A bulk donor with spin–orbit coupling along one axis, in a Zeeman field

In effective atomic units, H = ½p² + σ_yp_z − σ_z − 1/r, with Pauli matrices σ. Enclose E, the lowest level with L_z = m = 0 and even parity under z → −z combined with σ_z, in the 3D continuum.

Bounds, including intermediate ones, are rounded outwards (lower ones down, upper ones up), and each ε up to which W ≥ 0 is proved is rounded down. Gaps and percentages come from the printed numbers.

Without the attraction, H₀ has the lowest band ½p² − √(p_z² + 1²). At its minimum the spin lies along the field, and the energy is E₀ = −1.

Absorbing the coupling into a matrix gauge field costs at most 1/2, so the diamagnetic inequality gives E ≥ −0.5 − 0.5 − 1 = −2. Giving 0.265p² to the attraction puts its lowest level in this sector, n = 1, at −0.5/0.53. Then the band of H₀ − 0.265p² starts at −1²/0.94 − 0.47·1²/2 ≥ −1.2989. Together, E ≥ −2.2423. From above, the trial function e^(−λr) with nℓ, spin = 1s, ↑ has ⟨H⟩ = 0.5λ² − λ − 1, and λ = 1 gives E ≤ −1.5.

To prove E ≥ ε, show that H − ε has no negative eigenvalue. For a share t of the kinetic energy, write H − ε = [t(p² + λ²)/2 − 1/r] + W. The bracket is diagonal in the Sturmians, which are Coulomb functions with the common exponent λ and ⟨1/r⟩ = 1. Its entries are tλn − 1, with n = radial nodes + ℓ + 1, so only the first few are negative. If W ≥ 0, then W ≥ WP(PWP)⁻¹PW for any projector P (Aronszajn), and with P on a few Sturmians that leaves a finite matrix. For one function φ, with w = ⟨s, Wφ⟩ on each Sturmian s, the determinant changes sign, so that one negative eigenvalue is lifted, if ⟨φ, Wφ⟩ + Σw²/(tλn − 1) < 0. Sturmians left out of a table have w = 0.

Take t = 0.43, λ = 1.8 and ε = −1.89. Then the band of H₀ − 0.215p² starts at −1²/1.14 − 0.57·1²/2 ≥ −1.16220. That is at least ε + tλ²/2 = −1.1934, so W ≥ 0. For the single Sturmian φ with nℓ, spin = 1s, ↑,
  Wφ = [1.026/r + 0.27 + σ_yp_z − σ_z]φ.
The table has each operator's element between s and φ at λ = 1. By scaling, w is their sum with the weights 0.27/1.8 = 0.15, 1 and −1/1.8 ≈ −0.55556, plus 1.026 for s = φ.
s (nℓ, spin) | overlap | σ_yp_z | σ_z | w | tλn − 1 | w²/(tλn − 1)
1s, ↑ | 1 | 0 | 1 | 0.6204 | −0.226 | −1.703
2s, ↑ | −√2/2 | 0 | −√2/2 | 0.2868 | 0.548 | 0.1501
2p, ↓ | 0 | −√2/2 | 0 | −0.7071 | 0.548 | 0.9124
The last column and ⟨φ, Wφ⟩ = 0.6204 add up to −0.020 < 0. That lifts the bracket's only negative entry, so E ≥ −1.89.

A mixture φ = Σ c·s does better, at t = 0.43, λ = 1.5 and ε = −1.669. Then the band of H₀ − 0.215p² starts at −1²/1.14 − 0.57·1²/2 ≥ −1.16220. That covers ε + tλ²/2 = −1.18525. With ⟨X⟩ for ⟨s, Xφ⟩ at λ = 1.5,
  w = ⟨s, Wφ⟩ = 0.855·n·c + 0.544⟨1⟩ + ⟨σ_yp_z⟩ − ⟨σ_z⟩.
s (nℓ, spin) | c | ⟨1⟩ | ⟨σ_yp_z⟩ | ⟨σ_z⟩ | w | tλn − 1 | w²/(tλn − 1)
1s, ↑ | 6 | 4.471 | −0.7071 | 4.471 | 2.384 | −0.355 | −16.01
2s, ↑ | −1 | −4.1618 | 0 | −4.1618 | 0.1878 | 0.29 | 0.12
2p, ↓ | 1 | 1.3333 | −4.2426 | −1.3333 | −0.4740 | 0.29 | 0.7747
3s, ↑ | 0 | 0.81650 | 0.40825 | 0.81650 | 0.03593 | 0.935 | 0.0014
3p, ↓ | 0 | −0.66667 | 1.0000 | 0.66667 | −0.02934 | 0.935 | 9.2e-4
3d, ↑ | 0 | 0 | 1.155 | 0 | 1.155 | 0.935 | 1.427
Here Σ cw = 13.64 and the last column sums to −13.69. Their total is negative, so E ≥ −1.669.

Now P takes all Sturmians with n ≤ N. The upper bound is Rayleigh–Ritz's in the same shells, with its own λ, and both are checked in interval arithmetic.
N | functions | λ | t | lower | upper | gap/binding | seconds, given λ
1 | 1 | 1.8 | 0.43 | −1.89 | −1.50 | 0.60 | 0.009
2 | 3 | 1.5 | 0.438 | −1.666 | −1.625 | 0.063 | 0.01
3 | 6 | 1.6 | 0.4 | −1.6552 | −1.6462 | 0.014 | 0.009
5 | 15 | 1.6 | 0.4 | −1.650366 | −1.650209 | 2.4e-4 | 0.009
7 | 28 | 1.6 | 0.4 | −1.65029762 | −1.6502953 | 3.6e-6 | 0.01
10 | 55 | 1.6 | 0.4 | −1.6502966756 | −1.6502966731 | 3.8e-9 | 0.01
The binding energy obeys 0.6502966731 ≤ E₀ − E ≤ 0.6502966756, and relative gaps use its lower end. The earlier lower bounds fall short of the best upper one by 54% (diamagnetic inequality), 91% (shared kinetic energy), 37% (one-function projection) and 2.9% (mixture).

Perturbation theory from −1/2 adds −1 at first order, and −0.5 (ℓ = 1) at second order. Its total, −2.000, is below the best lower bound by 54% of the binding energy.

Keeping only the lowest angular momenta, at N = 5 and the same λ, with t searched afresh:
max ℓ | its weight in ψ at N = 10 (uncertified) | lower | upper
0 | 0.9070 | −1.88 | −1.49
1 | 0.0620 | −1.666 | −1.624
2 | 0.0290 | −1.6551 | −1.6463
3 | 0.0015 | −1.65054 | −1.64975

At N = 5 and λ = 1.6, a small t leaves more Sturmians with tλn < 1, and a large t makes W ≥ 0 fail sooner:
t | 1/(tλ) | W ≥ 0 is proved up to ε = | lower
0.04 | 15.6 | −1.0521 | none found
0.1 | 6.25 | −1.1336 | none found
0.2 | 3.13 | −1.2810 | −1.65090
0.4 | 1.56 | −1.6454 | −1.650366
0.69 | 0.906 | −2.6512 | −2.66

The best Ritz function's moments (uncertified), with the first trial's in brackets, are ⟨1/r⟩ ≈ 1.16 (1.00), ⟨r⟩ ≈ 1.26 (1.50), ⟨σ_yp_z⟩ ≈ −0.391 (0) and ⟨σ_z⟩ ≈ 0.873 (1.00).

Other levels, bounded the same way:
sector | level | lower | upper | level − E ≥ | ≤
m = 0, odd parity | 1 | −1.30149 | −1.30148 | 0.34880 | 0.34882
m = 1, even parity | 1 | −1.16658 | −1.16657 | 0.48371 | 0.48373
m = 1, odd parity | 1 | −1.11314 | −1.11313 | 0.53715 | 0.53717

Varying a factor on the coupling:
factor | E₀ | binding at least | at most
0.3 | −1 | 0.51041 | 0.51042
0.7 | −1 | 0.56338 | 0.56339
1 | −1 | 0.65029 | 0.65030
1.4 | −1513/1225 | 0.65485 | 0.65486